Quantum Max Cut on a graph with 10 vertices and 18 edges

On 10 qubits, hᵢⱼ = (1 − SWAPᵢⱼ)/2 projects on a singlet. Bound the top eigenvalue λ of Σ hᵢⱼ over the 18 edges 1–2, 1–4, 1–6, 2–3, 2–8, 2–9, 3–4, 3–8, 4–5, 4–6, 5–6, 5–7, 6–7, 6–10, 7–8, 8–9, 8–10, 9–10.

Bounds are rounded outwards (lower ones down, upper ones up). Percentages come from the printed bounds, and the share of λ that the matching achieves is rounded down.

Any state's score bounds λ from below. A maximum cut, {1,3,5,7,9,10} | {2,4,6,8}, misses 2–8, 4–6, 5–7, 9–10, and scores 14/2 as a product state. Singlets on the matching 1–4, 2–9, 3–8, 5–7, 6–10 leave 1/4 on the other edges, and score 5 + 13/4 = 8.25.

From above, a star of d edges has Σh ≤ (d+1)/2, so the positive parts of 2⟨h⟩ − 1 form a fractional matching. Its dual, yᵢ + yⱼ ≥ 1 with y = 1/2 on every vertex, gives λ ≤ (18 + 5)/2 = 11.5.

Squares of Hermitian operators are nonnegative, and expand by h² = h and {hᵢⱼ, hᵢₖ} = (hᵢⱼ + hᵢₖ − hⱼₖ)/2. Images are under (1 3)(2 4)(5 9)(6 8)(7 10).
  (9 − 5(h₁,₂ + h₁,₆) − 4h₁,₄)² = 81 − 42.5(h₁,₂ + h₁,₆) − 36h₁,₄ − 10(h₂,₄ + h₄,₆) − 12.5h₂,₆, weight 1, 2 images
  (8 − 4(h₁,₂ + h₂,₉) − 3h₂,₃ − 2h₂,₈)² = 64 − 30(h₁,₂ + h₂,₉) − 24h₂,₃ − 17h₂,₈ − 6(h₁,₃ + h₃,₉) − 4(h₁,₈ + h₈,₉) − 8h₁,₉ − 3h₃,₈, weight 6, 2 images
  (4 − 2(h₁,₆ + h₆,₁₀) − (h₄,₆ + h₅,₆ + h₆,₇))² = 16 − 7(h₁,₆ + h₆,₁₀) − 4(h₄,₆ + h₅,₆ + h₆,₇) − (h₁,₄ + h₁,₅ + h₁,₇ + h₄,₁₀ + h₅,₁₀ + h₇,₁₀) − 2h₁,₁₀ − 0.5(h₄,₅ + h₄,₇ + h₅,₇), weight 19, 2 images
  (6 − 4h₅,₇ − 2h₆,₇ − 3h₇,₈)² = 36 − 22h₅,₇ − 13h₆,₇ − 18h₇,₈ − 4h₅,₆ − 6h₅,₈ − 3h₆,₈, weight 5, 2 images
  (8 − 5(h₂,₉ + h₉,₁₀) − 4h₈,₉)² = 64 − 32.5(h₂,₉ + h₉,₁₀) − 28h₈,₉ − 10(h₂,₈ + h₈,₁₀) − 12.5h₂,₁₀, weight 1, 2 images
  (3 − 2(h₁,₄ + h₁,₆ + h₄,₆))² = 9 − 6(h₁,₄ + h₁,₆ + h₄,₆), weight 4, 2 images
  (3 − 2(h₅,₆ + h₅,₇ + h₆,₇))² = 9 − 6(h₅,₆ + h₅,₇ + h₆,₇), weight 12, 2 images
The weighted sum is ≥ 0, with constant 2×81 + 2×6×64 + 2×19×16 + 2×5×36 + 2×64 + 2×4×9 + 2×12×9 = 2314. Dropping non-edges, each coefficient of −h should reach 223:
  1–2, 3–4: 42.5 + 6×30 = 222.5, short by 0.5 each
  1–4, 2–3: 36 + 6×24 + 19×1 + 4×6 = 223
  1–6, 3–8: 42.5 + 6×3 + 19×7 + 4×6 = 217.5, short by 5.5 each
  2–8, 4–6: 2×10 + 6×17 + 19×4 + 4×6 = 222, short by 1 each
  2–9, 4–5: 6×30 + 19×0.5 + 32.5 = 222, short by 1 each
  5–6, 8–9: 6×4 + 19×4 + 5×4 + 28 + 12×6 = 220, short by 3 each
  5–7, 9–10: 19×0.5 + 5×22 + 32.5 + 12×6 = 224
  6–7, 8–10: 19×4 + 5×13 + 10 + 12×6 = 223
  6–10, 7–8: 19×7 + 5×18 = 223
Since h ≤ 1, λ ≤ (2314 + 22)/223 < 10.4754.

Diagonalization certifies 9.21014 ≤ λ ≤ 9.21015. Measured from the lower end, the stars are 25% off and these squares 14%. At level k of a hierarchy, a semidefinite program finds the best sum of squares of degree-k polynomials in Paulis or swaps:
  Pauli level 1 (25 moments): λ ≤ 12.7153, 38% off
  swap level 1 (355 moments): λ ≤ 9.6308, 4.6% off
  Pauli level 2 (355 moments, 0.2 s): λ ≤ 9.4078, 2.1% off
  swap level 1 plus products of two edges (1595 moments, 4 s): λ ≤ 9.21015, <0.001% off

Uncertified ⟨h⟩ at swap level 1 (in brackets, the top eigenstate), for one edge of each symmetry class: 0.66 (0.69) on 1–2, 0.60 (0.71) on 1–4, 0.53 (0.36) on 1–6, 0.26 (0.27) on 2–8, 0.62 (0.37) on 2–9, 0.39 (0.57) on 5–6, 0.60 (0.63) on 5–7, 0.47 (0.22) on 6–7, 0.69 (0.77) on 6–10.

Total spin 5 scores 0. For each lower total spin S, the top eigenvalue, and its bound from swap level 1 with ⟨hS²⟩ = S(S+1)⟨h⟩ imposed:
  S = 4, irrep [9,1], dimension 10 − 1 = 9: x/2 ≈ 3.275, where x⁴ − 18x³ + 115x² − 304x + 275 = 0; bound 3.308
  S = 3, irrep [8,2], dimension 45 − 10 = 35: 6.090; bound 6.192
  S = 2, irrep [7,3], dimension 120 − 45 = 75: 7.915; bound 8.170
  S = 1, irrep [6,4], dimension 210 − 120 = 90: 9.153; bound 9.368
  S = 0, irrep [5,5], dimension 252 − 210 = 42: 9.210; bound 9.511
Only S = 0 and 1 have bounds reaching λ.

By the printed squares alone, the matching achieves 8.25/10.4754 ≥ 78.7% of λ.